Choosing N-representability conditions beyond P, Q and G: 6 electrons in 7 orbitals of the molecule C#CBC

The molecule C₃H₅B (SMILES C#CBC, with its heavy atoms numbered from the left). Bond lengths in Å: B–C4 1.57; B–H6 1.17; C4–H8 1.09. We keep 6 electrons in 7 localized RHF/6-31G orbitals, and freeze the other 22. Filled in the mean field: 1 = σ(B–C4), 2 = σ(C4–H8), 3 = σ(B–H6). Empty: 4 = p(B), 5 = σ*(C4–H8), 6 = σ*(B–C4), 7 = σ*(B–H6).

H = Σ h_pq E_pq + ½ Σ (pq|rs)(E_pq E_rs − δ_qr E_ps), where E_pq = a_p†a_q + b_p†b_q, and a and b annihilate up and down electrons. Our bounds are for this finite model, defined by these rounded integrals, with h_pq = h_qp, (pq|rs) = (qp|rs) = (rs|pq) and all others zero. Repulsion integrals under 12 were replaced by their mean field. All energies are in millihartree.
h11 = −2765, h22 = −2549, h33 = −2310, h44 = −1885, h55 = −1697, h66 = −1847, h77 = −1505, h12 = −156, h13 = −83, h15 = −51, h16 = 71, h17 = −47, h23 = −13, h24 = −13, h25 = −209, h26 = 83, h27 = 13, h36 = −99, h37 = −143, h45 = 60, h56 = 22, h57 = −33, h67 = −75
(11|11) = 652, (11|22) = 411, (11|33) = 333, (11|44) = 407, (11|55) = 419, (11|66) = 579, (11|77) = 364, (22|22) = 662, (22|33) = 220, (22|44) = 261, (22|55) = 624, (22|66) = 395, (22|77) = 230, (33|33) = 630, (33|44) = 408, (33|55) = 215, (33|66) = 359, (33|77) = 597, (44|44) = 475, (44|55) = 257, (44|66) = 417, (44|77) = 422, (55|55) = 635, (55|66) = 404, (55|77) = 226, (66|66) = 559, (66|77) = 386, (77|77) = 609
(12|12) = 22, (14|14) = 25, (15|15) = 22, (16|16) = 130, (17|17) = 16, (24|24) = 12, (25|25) = 156, (26|26) = 17, (34|34) = 35, (36|36) = 19, (37|37) = 143, (46|46) = 32, (47|47) = 29, (56|56) = 19, (67|67) = 22
(11|12) = 16, (11|16) = −41, (11|25) = 96, (11|26) = −24, (11|36) = 29, (11|37) = 71, (22|12) = 27, (22|15) = 26, (22|16) = −93, (22|24) = 55, (22|26) = −13, (22|27) = −13, (22|36) = 21, (22|37) = 26, (33|13) = 12, (33|16) = 71, (33|17) = 23, (33|24) = −21, (33|25) = 18, (33|26) = −12, (33|37) = −50, (33|67) = 16, (44|16) = 74, (44|24) = −24, (44|25) = 31, (44|26) = −15, (44|37) = 77, (55|12) = 18, (55|15) = 18, (55|16) = −103, (55|24) = 51, (55|25) = −16, (55|27) = −12, (55|36) = 20, (55|37) = 26, (66|16) = −26, (66|25) = 94, (66|26) = −18, (66|36) = 21, (66|37) = 74, (66|45) = 13, (77|16) = 77, (77|17) = 16, (77|24) = −21, (77|25) = 23, (77|26) = −13, (77|37) = −50
(12|15) = 19, (12|26) = −15, (12|56) = −15, (13|67) = 12, (14|34) = 16, (14|46) = 27, (14|47) = 14, (15|26) = −14, (15|56) = −18, (16|24) = −23, (16|25) = −43, (16|37) = 23, (17|67) = 17, (25|45) = 21, (26|56) = 15, (34|46) = 17, (34|47) = 28, (36|67) = 15, (46|47) = 15

How cheaply can we bound the energy E of the lowest singlet to within 0.3? The variational 2-RDM (two-electron reduced density matrix) lower bound, or bootstrap, is a semidefinite program. Its unknowns are the one- and two-body moments (expectation values), and it minimizes ⟨H⟩ under conditions that the true state meets. The moments that it finds, the minimizer, need not be those of any state. They can be taken real, and averaged over spin rotations. We start with the sum rules ⟨N⟩ = 6, ⟨E_pq N⟩ = 6⟨E_pq⟩ and ⟨S²⟩ = 0, and with ⟨O†O⟩ ≥ 0 for every O that removes two electrons (the P condition), adds two (Q) or moves one (G). At each step we try further conditions, going on to larger ones, up to a limit, if none gains much. We shortlist them by their results, and from that list keep the cheapest that meets the target, or else the cheapest that gains at least nine tenths as much as the best.

For orbital 1, say, α1 = a1†a1, β1 = b1†b1, α1′ = 1 − α1, n1 = E11, m1 = 2 − n1, S1 is its spin, and z1, s1 and d1 project on zero, single and double occupation. A configuration lists the number of electrons in each orbital. The upper bound comes from a trial state, here the lowest singlet eigenvector, at −9534.678. Its main configurations, with their weights rounded down, are 2220000 97.5%, 2020200 0.81%, 2200002 0.65%, 0220020 0.50%, 1120110 0.12%, 2202000 0.07%. Numbers are computed in floating point unless they are called proved. Proved bounds are rounded outwards. Unproved energies and gains can be off by 1 in their last digit, as we round them so that they add up. Working uses the printed numbers, an expectation value given without working uses the unrounded moments, and a 0 may be a small number rounded.

Step 1. P, Q and G give −9538.033, which leaves a gap of 3.355. We show a few of the moments, rounded, in units of 10⁻⁵. We mostly pick ones that differ a lot from the trial state's, or that a test below depends on.
moment | meaning | trial state | minimizer
d6 | σ*(B–C4) doubly occupied | 535 | 625
m1m3 | holes in σ(B–C4) times holes in σ(B–H6) | 116 | 1349
m3n4 | holes in σ(B–H6) times electrons in p(B) | 394 | 1211
m3n5 | holes in σ(B–H6) times electrons in σ*(C4–H8) | 31 | 1182
S1·S5 | spin correlation of σ(B–C4) and σ*(C4–H8) | 31 | 77
S1·S6 | spin correlation of σ(B–C4) and σ*(B–C4) | −141 | −196
E61E42 | electrons from σ(B–C4) to σ*(B–C4) and from σ(C4–H8) to p(B) | 5186 | 7821
Against the trial state, the minimizer changes the terms of H that move no electrons by +4.43. Among the others, it saves most on moving two electrons from σ(B–C4) and σ(C4–H8) to p(B) and σ*(B–C4) (−1.21), then a pair from σ(B–C4) to σ*(B–C4) (−0.94), then a pair from σ(C4–H8) to σ*(C4–H8) (−0.76).
With K = n4 + n5 + n6 + n7 electrons excited, ⟨K(K − 1)⟩/⟨K⟩ would be 1 for double excitations alone. It is 1.03 in the trial state and 2.04 in the minimizer, whose excitations come in larger bunches.

To find the numbered tests, we scan thousands of simple inequalities at the minimizer, and pick a few that it breaks, favouring short ones with a large estimated gain. For contrast, we sometimes add one that it meets.

(1) W = 2 S1·S6 + S5·S6 vanishes unless σ*(B–C4) has an unpaired electron. If only orbital 1 has one too, W ≥ −3/2, and if only 5 has, W ≥ −¾. If both have, W is ¾ in the quartet and −¾ ± ½√3 in the doublets. So, rounding down, W ≥ −(13/8) s6.
⟨(13/8) s6 + 2 S1·S6 + S5·S6⟩ = (13/8)(247) + 2(−196) + (−82) ≈ −73, which is impossible. The trial state gives 44. Mixing in 73/117 ≈ 62% of the trial state would repair it, so alone it can close at most that much of the gap.

(2) X = α4 + α7 − α3′ takes integer values, so X(X − 1) ≥ 0.
⟨½X(X − 1)⟩ = ⟨α3′ − α3′α4 − α3′α7 + α4α7⟩ = 924 − 305 − 736 + 83 = −34, which is impossible. The trial state gives 8.8.

(3) The spin of σ(B–C4) can couple to σ*(C4–H8) only while that holds one electron, and S1·S5 is −¾ in a singlet and ¼ in a triplet. So S1·S5 ≤ ¼ s5.
⟨¼ s5 − S1·S5⟩ = ¼(95) − 77 ≈ −53, which is impossible. The trial state gives 3.

Erdahl's T1 condition is ⟨O†O + OO†⟩ ≥ 0 for any sum O of products of three annihilators. The three-body terms cancel. T2 is like T1, but for products of a creator followed by two annihilators. T2′ extends T2 by letting each of its two squares add its own single annihilators, on any of the same orbitals, to O. Braces limit O to some orbitals. Three sets in braces give the orbitals for each of O's three factors. We can ask that a few orbitals have a positive reduced density matrix, with only the electron numbers and spins that the other orbitals can complete. Its higher moments are new unknowns, shared with any other condition on those orbitals.
A condition's cost is its number of Lagrange multipliers: one for an equation or inequality, and r(r + 1)/2 for each spin block with r rows, which makes 3724 for P, Q and G. Its least eigenvalue is that of its matrix at the current minimizer, in the moments' units, with a row for each distinct product of operators. Its gain is the rise in the bound when we add it and solve again. A density matrix has a row for each allowed state. Higher moments are chosen to make the least eigenvalue as large as possible, even where kept conditions share them.
To search for good orbitals for a type of condition, we estimate the gains of many choices, solve with up to three of the most promising, and list the best. Other candidates may just take the orbitals of a numbered test. In all we solve with 18 conditions, and list 10.
condition | cost | least eigenvalue | gain
(3) alone | 1 | – | 0.018
(1) alone | 1 | – | 0.022
(2) for every choice of orbitals | 35 | – | 0.089
(3) for every choice of orbitals | 42 | – | 0.030
density matrix of {1,5,6} | 105 | −7.2 | 0.054
density matrices of {1,3,6} and {1,3,7} | 210 | −28 | 0.860
T1 on {1,5}{1,6}{2,4,5,6} | 281 | −150 | 0.688
T2′ on {1,3,7} | 606 | −293 | 0.511
T2′ on {1,3,6,7}†{1,7}{3,7} | 744 | −232 | 0.585
T1 on {1,2,4,5,6} | 875 | −173 | 1.341
We keep T1 on {1,2,4,5,6}, and the gap falls to 2.014.

Step 2.
moment | meaning | trial state | minimizer
m1m3 | holes in σ(B–C4) times holes in σ(B–H6) | 116 | 1079
m3n4 | holes in σ(B–H6) times electrons in p(B) | 394 | 852
m3n7 | holes in σ(B–H6) times electrons in σ*(B–H6) | 2739 | 2974
n5n7 | electrons in σ*(C4–H8) times electrons in σ*(B–H6) | 27 | 906
E41E43 | electrons from σ(B–C4) to p(B) and from σ(B–H6) to p(B) | −2887 | −5070
⟨K(K − 1)⟩/⟨K⟩ is 1.84, against 1.03 in the trial state.

(4) An orbital that is empty or doubly occupied acts as a spin ½ (Anderson's pseudospin), which adding a pair flips. W = ¼[(n1 − 1)(n3 − 1) + (E13² + E31²)] is a product of the pseudospins of σ(B–C4) and σ(B–H6). It is ¼ or −¾ if neither is singly occupied, and otherwise 0. So W ≤ ¼(1 − s1).
⟨¼(1 − s1) − W⟩ = ⟨¼ m3 + ½ z1 − ¼ m1m3 − ½ E31²⟩ = ¼(1740) + ½(641) − ¼(1079) − ½(705) ≈ 133, so it holds. The trial state gives 502.

(5) This tests the amplitude for moving an electron from σ(B–C4) to σ(B–H6) with the T1 operators u = a3a4a7 and v = a1a4a7, writing (u,v) for ⟨u†v + vu†⟩.
(u,u) = ⟨α3α4α7 + α3′α4′α7′⟩ = ⟨α3′ − α3′α4 − α3′α7 + α4α7⟩ = 870 − 213 − 748 + 86 = −5, which is already impossible
(v,v) = ⟨α1α4α7 + α1′α4′α7′⟩ = ⟨α1′ − α1′α4 − α1′α7 + α4α7⟩ = 800 − 186 − 207 + 86 = 493
(u,v) = ⟨−a3†a1 + a3†a1α4 + a3†a1α7⟩ = −73 + (−82) + 37 = −118
For O = 6u + v, (O,O) = 36(−5) + 493 + 12(−118) = −1103, which is impossible. The trial state gives 629.

Doublet or quartet limits O to that spin.
We solve with 15 conditions, and list 7.
condition | cost | least eigenvalue | gain
(5) with any coefficients | 3 | −32 | 0.053
density matrix of {1,3} | 15 | −6.2 | 0.003
quartet T2 on {1,3,7} | 45 | −135 | 0.344
T2′ on {1,3,7}†{7}{1,3} | 192 | −110 | 0.283
density matrices of {1,3,4}, {1,3,6}, {1,3,7} and {1,5,6} | 420 | −24 | 0.853
T2′ on {1,3,7} | 606 | −253 | 0.458
T1 on {1,3,4}{1,3,6,7}{3,4,6,7} | 796 | −151 | 0.595
We keep the density matrices of {1,3,4}, {1,3,6}, {1,3,7} and {1,5,6}, and the gap falls to 1.161.

Step 3.
moment | meaning | trial state | minimizer
d4 | p(B) doubly occupied | 155 | 227
m2m3 | holes in σ(C4–H8) times holes in σ(B–H6) | 32 | 1136
m2n7 | holes in σ(C4–H8) times electrons in σ*(B–H6) | 28 | 996
S2·S4 | spin correlation of σ(C4–H8) and p(B) | −55 | −49
E43² | a pair from σ(B–H6) to p(B) | −5424 | −6592
⟨K(K − 1)⟩/⟨K⟩ is 1.61, against 1.03 in the trial state.

(6) X = α2′ + β4 − α4 takes integer values, so X(X − 1) ≥ 0.
⟨½X(X − 1)⟩ = ⟨α4 − α2′α4 + α2′β4 − α4β4⟩ = 248 − 116 + 84 − 227 = −11, which is impossible. The trial state gives 4.1.

We solve with 37 conditions, and list 12. From a long list like this one we also drop some at random, but never the best of all.
condition | cost | least eigenvalue | gain
density matrix of {2,4} | 15 | −3.4 | 0.012
(6) for every choice of orbitals | 42 | – | 0.008
T2′ on {2,4} | 81 | −14 | 0.012
density matrices of {1,6,7} and {2,4,5} | 210 | −3.1 | 0.068
T2′ on {2,4,5} | 606 | −21 | 0.028
T1 on {1,3,4}{1,3,6,7}{3,4,6,7} | 796 | −56 | 0.184
T1 on {1,3,4,6,7} | 875 | −56 | 0.188
density matrix of {1,3,6,7} | 902 | −1.8 | 0.295
T2′ on {2,5,6,7}†{1,2}{5,6,7} | 2011 | −87 | 0.060
T1 on {1,2,3,4,6,7} | 2695 | −106 | 0.333
T2 on {2,5,6,7}†{1,2,5,6}{2,5,6,7} | 5098 | −117 | 0.096
T2′ on {1,2,5,6,7}†{1,2,5}{5,6,7} | 5380 | −171 | 0.106
We keep T1 on {1,2,3,4,6,7}, and the gap falls to 0.828.

Step 4. The unit is now 10⁻⁴.
moment | meaning | trial state | minimizer
m2m3 | holes in σ(C4–H8) times holes in σ(B–H6) | 3 | 82
m2n7 | holes in σ(C4–H8) times electrons in σ*(B–H6) | 3 | 66
m3n5 | holes in σ(B–H6) times electrons in σ*(C4–H8) | 3 | 80
E51E62 | electrons from σ(B–C4) to σ*(C4–H8) and from σ(C4–H8) to σ*(B–C4) | 33 | 97
E61E42 | electrons from σ(B–C4) to σ*(B–C4) and from σ(C4–H8) to p(B) | 519 | 585
Against the trial state, the minimizer changes the terms of H that move no electrons by +1.93. Among the others, it saves most on moving two electrons from σ(B–C4) and σ(C4–H8) to p(B) and σ*(B–C4) (−0.31), then two electrons from σ(B–C4) and σ(C4–H8) to σ*(C4–H8) and σ*(B–C4) (−0.28), then two electrons from σ(B–C4) and σ(B–H6) to σ*(B–C4) and σ*(B–H6) (−0.24).
⟨K(K − 1)⟩/⟨K⟩ is 1.48, against 1.03 in the trial state.

We solve with 13 conditions, and list 8.
condition | cost | least eigenvalue | gain
density matrix of {1,2,4,6} | 902 | −0.10 | 0.114
density matrix of {1,3,6,7} | 902 | −0.06 | 0.110
T2′ on {1,2,4,5}†{2,5}{4,5,7} | 1695 | −2.8 | 0.018
T1 on {1,2,4,5,6,7} | 2695 | −5.3 | 0.083
T1 on {2,3,4}{1,2,4,5,6}{1,2,4,6,7} | 3736 | −7.8 | 0.102
all of T1 | 6958 | −8.8 | 0.253
T2′ on {1,2,4,5,6,7}†{2,4,5,6}{1,2,4,5,6} | 14076 | −11 | 0.296
T2 on {1,2,4,5,6}†{1,2,4,5}{2,4,5,6,7} | 14575 | −7.4 | 0.229
We keep T2′ on {1,2,4,5,6,7}†{2,4,5,6}{1,2,4,5,6}, and the gap falls to 0.532.

Step 5.
moment | meaning | trial state | minimizer
m2m3 | holes in σ(C4–H8) times holes in σ(B–H6) | 3 | 36
m2n7 | holes in σ(C4–H8) times electrons in σ*(B–H6) | 3 | 33
m3n5 | holes in σ(B–H6) times electrons in σ*(C4–H8) | 3 | 33
E51E62 | electrons from σ(B–C4) to σ*(C4–H8) and from σ(C4–H8) to σ*(B–C4) | 33 | 52
E61E73 | electrons from σ(B–C4) to σ*(B–C4) and from σ(B–H6) to σ*(B–H6) | −406 | −447
⟨K(K − 1)⟩/⟨K⟩ is 1.24, against 1.03 in the trial state.

We solve with 7 conditions, and list 5.
condition | cost | least eigenvalue | gain
T2′ on {1,3,6,7} | 2928 | −2.5 | 0.037
all of T1 | 6958 | −5.1 | 0.126
quartet T2 | 10878 | −3.9 | 0.158
T2′ on {1,3,4,6,7}†{1,2,3,4,6}{1,2,3,4,7} | 19503 | −4.9 | 0.204
T2′ on {1,2,3,4,6,7} | 30201 | −8.7 | 0.259
We keep T2′ on {1,2,3,4,6,7}, and the gap falls to 0.273.

These five additions cost 48267, and meet the target. Leaving out each addition in turn would lose 0.003, 0.000, 0.000, 0.128 and 0.259. So T1 on {1,2,3,4,6,7}, the costliest that the target can spare, could now be dropped, which would save 2695 and leave a gap of 0.273. For comparison, P, Q and G would leave 0.723 with all of T1 at a cost of 6958, or 0.039 with all of T2′ at a cost of 74781.

For the conditions that we kept, the Lagrange multipliers write H as a constant plus terms with nonnegative expectation values (a sum-of-squares certificate, too long to print). Rounding them and the trial state, checking in exact arithmetic and rounding the result outwards proves −9534.952 ≤ E ≤ −9534.678.
Evaluating the certificate in the trial state shows where the remaining gap is, rounded so as to add up: 0.015 in P, 0.014 in Q, 0.098 in G, 0.006 in T1 on {1,2,4,5,6}, 0.002 in T1 on {1,2,3,4,6,7}, 0.066 in T2′ on {1,2,4,5,6,7}†{2,4,5,6}{1,2,4,5,6} and 0.072 in T2′ on {1,2,3,4,6,7}. The other condition has under 0.001.